The anatomy of a DQG certificate for borirene (C₂H₃B), (6e, 7o)

The model geometry is planar C2v, with these bond lengths in Å: C1–C2 1.35; each B–C 1.48; C1–H1, C2–H2 1.09; B–H3 1.19. Angle: H1–C1–B 158°. H is the Coulomb Hamiltonian of 6 electrons in the 7 natural orbitals of a ¹A₁ CASSCF/cc-pVDZ solution, with 7 inner orbitals (5 a₁, 2 b₂) kept full. This finite model is defined by its integrals in double precision, and its lower bounds say nothing about the continuum.

Orbitals (C2v labels; main atomic weights):
1 (a₁): σ(C–H); H1/H2 1s 42%, C 2p 37%
2 (b₂): σ(C–H); H1/H2 1s 45%, C 2p 36%
3 (b₁): π(C–C, B–C); C 2p 81%, B 2p 18%
4 (a₂): π*(C1–C2); C 2p 100%
5 (a₁): σ*(C–H); H1/H2 1s 56%, C 2p 20%
6 (b₂): σ*(C–H); H1/H2 1s 54%, C 2p 26%
7 (b₁): π*(B–C); B 2p 58%, C 2p 13%, non-valence 29%

The determinant Φ with occupations |2220000⟩ lies at −102.1092 hartree. E is H's lowest singlet eigenvalue, in millihartree (mEh) from there, and −E will be called the correlation energy. Which spin and symmetry blocks of the D, Q and G conditions carry the lower bound, and which squares hold its slack?

Energy bounds are rounded outwards (lower ones down, upper ones up). The gaps and percentages that follow come from the printed numbers, except the channels' shares in Φ and Ψ, which are rounded to add up to 100%.

⟨H⟩ is linear in the one- and two-electron density matrices (the moments), so its minimum under conditions that every state obeys is a lower bound, here certified in interval arithmetic. The minimizing moments are called the optimum. With annihilators a, occupations n = a†a and their total N, ⟨B†B⟩ ≥ 0 for any linear combination B of monomials aa (D), a†a† (Q) or a†a (G). For aaa (T1) or a†aa (T2), the three-electron terms cancel in ⟨B†B + BB†⟩ ≥ 0. T2′ is ⟨B†B + CC†⟩ ≥ 0, where C is of type a†aa and B adds single annihilators to it. The moments are spin-invariant, and obey the sum rules ⟨X(N − 6)⟩ = ⟨XS_z⟩ = 0 for X = 1 or a†a. So the 6 electrons form 6 singlet and 9 triplet pairs, and the 8 holes 10 and 18. The singlet operators are P(p,q) = (a_p↑a_q↓ + a_q↑a_p↓)/√2, P(p,p) = a_p↑a_p↓ and C(p,q) = (a†_p↑a_q↑ + a†_p↓a_q↓)/√2, and the triplets are represented by R(p,q) = a_p↑a_q↑ and M(p,q) = a†_p↑a_q↓. Each condition thus splits into a singlet and a triplet channel, which are matrices with a row for each operator.

Full CI (136 ¹A₁ functions) gives a state Ψ with the leading weights |2220000⟩ 0.955, |2202000⟩ 0.021, |1120110⟩ 0.0074, |2200002⟩ 0.0028, |2020020⟩ 0.0021, |0220200⟩ 0.0020 and occupations 1.982, 1.981, 1.946, 0.048, 0.018, 0.018, 0.008. Ψ proves E ≤ −61.1711 and is numerically exact, so a lower bound's gap to that is its own slack. DQG gives E ≥ −65.28 in 0.2 s, a gap of 4.1089 mEh, or 6.7% of the correlation energy.

The multipliers found write H − L = Σ w B†B, with L the bound and w ≥ 0 in mEh, up to the sum rules and the spin average. So in Φ the squares add up to −L = 65.28 mEh. These are the largest, with the leading terms of each normalized B (all such details are uncertified).
block | terms of B that annihilate Φ | its other terms | w | ⟨B†B⟩ in Φ | product
G singlet A₁ | 0.68 C(2,6) + 0.67 C(1,5) − 0.22 C(3,7) + … | 0.08 C(6,2) + 0.08 C(5,1) − 0.07 C(3,3) − 0.06 C(7,3) + 0.04 C(2,2) + … | 1010 | 0.015 | 15.2
G singlet B₂ | 0.68 C(1,6) + 0.66 C(2,5) + 0.15 C(6,5) + … | 0.06 C(5,2) + 0.05 C(6,1) + 0.05 C(4,3) | 920 | 0.0091 | 8.37
G singlet B₂ | 0.41 C(6,5) + 0.41 C(5,6) + 0.40 C(1,2) + … | −0.07 C(4,3) − 0.03 C(6,1) − 0.02 C(5,2) | 1270 | 0.0065 | 8.26
D singlet A₁ | 0.66 P(4,4) + 0.66 P(7,7) + 0.21 P(6,6) + … | 0.14 P(3,3) + 0.04 P(2,2) + 0.03 P(1,1) | 328 | 0.022 | 7.22
That is 60% of the sum.

In Ψ they add up to the gap, and the bound would be exact if every B annihilated Ψ. These are the largest there.
block | terms of B that annihilate Φ | its other terms | w | ⟨B†B⟩ in Ψ | product
G singlet B₁ | 0.70 C(1,3) − 0.51 C(5,7) + 0.37 C(6,4) + … | none above 0.01 | 269 | 0.0022 | 0.592
G singlet A₂ | 0.68 C(2,3) − 0.54 C(6,7) + 0.32 C(5,4) + … | none above 0.01 | 263 | 0.0021 | 0.552
G singlet B₂ | 0.41 C(6,5) + 0.41 C(5,6) + 0.40 C(1,2) + … | −0.07 C(4,3) − 0.03 C(6,1) − 0.02 C(5,2) | 1270 | 0.00035 | 0.445
G singlet B₁ | 0.63 C(3,5) − 0.56 C(1,7) + 0.54 C(2,4) + … | 0.04 C(4,2) | 224 | 0.00080 | 0.179
That is 43% of the sum.

Each channel's share of those two sums, over all its squares before rounding, and the bound without it:
channel | rows | in Φ | in Ψ | E ≥ without it | factor on the gap
D singlet | 28 | 16% | 8% | −70.02 | ×2.15
D triplet | 21 | < 1% | 8% | −67.63 | ×1.57
Q singlet | 28 | 12% | 6% | −67.26 | ×1.48
Q triplet | 21 | < 1% | < 1% | −65.28 | ×1.00
G singlet | 49 | 55% | 62% | −148.0 | ×21.1
G triplet | 49 | 17% | 16% | −71.29 | ×2.46

Without the G singlet, the optimum violates G, for example on orbitals 1, 2 [σ(C–H)] and 5, 6 [σ*(C–H)]. Take B₁ = a†₅↓a₁↓, B₂ = a†₆↓a₂↓ and B₃ = a†₁↑a₅↑.
rounded mean of | Ψ | optimum
B₁†B₁ = n₁↓(1−n₅↓) = n₁↓ − n₁↓n₅↓ | 0.986 | 0.965
B₂†B₂ = n₂↓(1−n₆↓) = n₂↓ − n₂↓n₆↓ | 0.986 | 0.965
B₃†B₃ = (1−n₁↑)n₅↑ = n₅↑ − n₁↑n₅↑ | 0.005 | 0.031
B₁†B₂ = a†₁↓a₅↓a†₆↓a₂↓ = −a†₁↓a†₆↓a₅↓a₂↓ | 0.005 | 0.002
B₁†B₃ = a†₁↓a₅↓a†₁↑a₅↑ = a†₁↑a†₁↓a₅↓a₅↑ | −0.045 | −0.161
B₂†B₃ = a†₂↓a₆↓a†₁↑a₅↑ = a†₁↑a†₂↓a₆↓a₅↑ | −0.046 | −0.164
For B = B₁ + B₂ + 5B₃, the last column gives ⟨B†B⟩ = 0.965 + 0.965 + 25×0.031 + 2×0.002 − 10×0.161 − 10×0.164 = −0.541, against 1.197 in Ψ.

Without the G triplet, the optimum violates G, for example on orbitals 4 [π*(C1–C2)], 5, 6 [σ*(C–H)] and 7 [π*(B–C)]. Take B₁ = a†₇↑a₄↓, B₂ = a†₄↑a₇↓ and B₃ = a†₆↑a₅↓.
rounded mean of | Ψ | optimum
B₁†B₁ = n₄↓(1−n₇↑) = n₄↓ − n₄↓n₇↑ | 0.0236 | 0.0219
B₂†B₂ = (1−n₄↑)n₇↓ = n₇↓ − n₄↑n₇↓ | 0.0039 | 0.0046
B₃†B₃ = n₅↓(1−n₆↑) = n₅↓ − n₅↓n₆↑ | 0.0053 | 0.0037
B₁†B₂ = a†₄↓a₇↑a†₄↑a₇↓ = −a†₄↑a†₄↓a₇↓a₇↑ | −0.0079 | −0.0111
B₁†B₃ = a†₄↓a₇↑a†₆↑a₅↓ = −a†₄↓a†₆↑a₇↑a₅↓ | 0.0004 | 0.0028
B₂†B₃ = a†₇↓a₄↑a†₆↑a₅↓ = −a†₆↑a†₇↓a₅↓a₄↑ | 0.0004 | 0.0034
For B = B₁ + 2B₂ − B₃, the last column gives ⟨B†B⟩ = 0.0219 + 4×0.0046 + 0.0037 − 4×0.0111 − 2×0.0028 − 4×0.0034 = −0.0196, against 0.0105 in Ψ.

Without the D singlet, the optimum violates D, for example on orbitals 3 [π(C–C, B–C)], 4 [π*(C1–C2)] and 7 [π*(B–C)]. Take B₁ = a₃↓a₃↑, B₂ = a₄↓a₄↑ and B₃ = a₇↓a₇↑.
rounded mean of | Ψ | optimum
B₁†B₁ = n₃↑n₃↓ | 0.970 | 0.967
B₂†B₂ = n₄↑n₄↓ | 0.022 | 0.023
B₃†B₃ = n₇↑n₇↓ | 0.003 | −0.001
B₁†B₂ = a†₃↑a†₃↓a₄↓a₄↑ | −0.144 | −0.159
B₁†B₃ = a†₃↑a†₃↓a₇↓a₇↑ | −0.053 | −0.074
B₂†B₃ = a†₄↑a†₄↓a₇↓a₇↑ | 0.008 | −0.007
The last column's −0.001 for B₃ is already impossible, and the cross terms make it worse. For B = B₁ + 3B₂ + 3B₃, ⟨B†B⟩ = 0.967 + 9×0.023 − 9×0.001 − 6×0.159 − 6×0.074 − 18×0.007 = −0.359, against 0.157 in Ψ.

Without the D triplet, the optimum violates D, for example on orbitals 3 [π(C–C, B–C)] and 7 [π*(B–C)]. For B = a₇↑a₃↑, B†B = n₃↑n₇↑ has the mean 0.0002 in Ψ, but −0.0013 in that optimum.

Without the Q singlet, the optimum violates Q, for example on orbitals 2 [σ(C–H)], 3 [π(C–C, B–C)] and 4 [π*(C1–C2)]. Take B₁ = a†₄↑a†₄↓, B₂ = a†₃↑a†₃↓ and B₃ = a†₂↑a†₂↓.
rounded mean of | Ψ | optimum
B₁†B₁ = (1−n₄↑)(1−n₄↓) = 1 − n₄↑ − n₄↓ + n₄↑n₄↓ | 0.974 | 0.973
B₂†B₂ = (1−n₃↑)(1−n₃↓) = 1 − n₃↑ − n₃↓ + n₃↑n₃↓ | 0.024 | 0.022
B₃†B₃ = (1−n₂↑)(1−n₂↓) = 1 − n₂↑ − n₂↓ + n₂↑n₂↓ | 0.004 | 0.004
B₁†B₂ = a₄↓a₄↑a†₃↑a†₃↓ = a†₃↑a†₃↓a₄↓a₄↑ | −0.144 | −0.149
B₁†B₃ = a₄↓a₄↑a†₂↑a†₂↓ = a†₂↑a†₂↓a₄↓a₄↑ | −0.017 | −0.045
B₂†B₃ = a₃↓a₃↑a†₂↑a†₂↓ = a†₂↑a†₂↓a₃↓a₃↑ | 0.003 | −0.006
For B = B₁ + 4B₂ + 4B₃, the last column gives ⟨B†B⟩ = 0.973 + 16×0.022 + 16×0.004 − 8×0.149 − 8×0.045 − 32×0.006 = −0.355, against 0.230 in Ψ.

Dropping a single symmetry block of G gives these lower bounds, and factors on the gap.
symmetry | rows | singlet | triplet
A₁ | 13 | −122.8 (×15.0) | −68.03 (×1.67)
A₂ | 12 | −67.67 (×1.58) | −65.28 (×1.00)
B₁ | 12 | −67.53 (×1.55) | −65.28 (×1.00)
B₂ | 12 | −119.0 (×14.1) | −70.17 (×2.19)

Adding three-index channels to DQG, one at a time:
added | rows | E ≥ | gap closed | seconds
T1 doublet | 112 | −62.137 | 76% | 0.3
T1 quartet | 35 | −64.81 | 11% | 0.2
T2′ doublet | 350 | −61.2376 | 98% | 0.9
T2′ quartet | 147 | −61.932 | 81% | 0.3
all four | 644 | −61.2376 | 98% | 1.3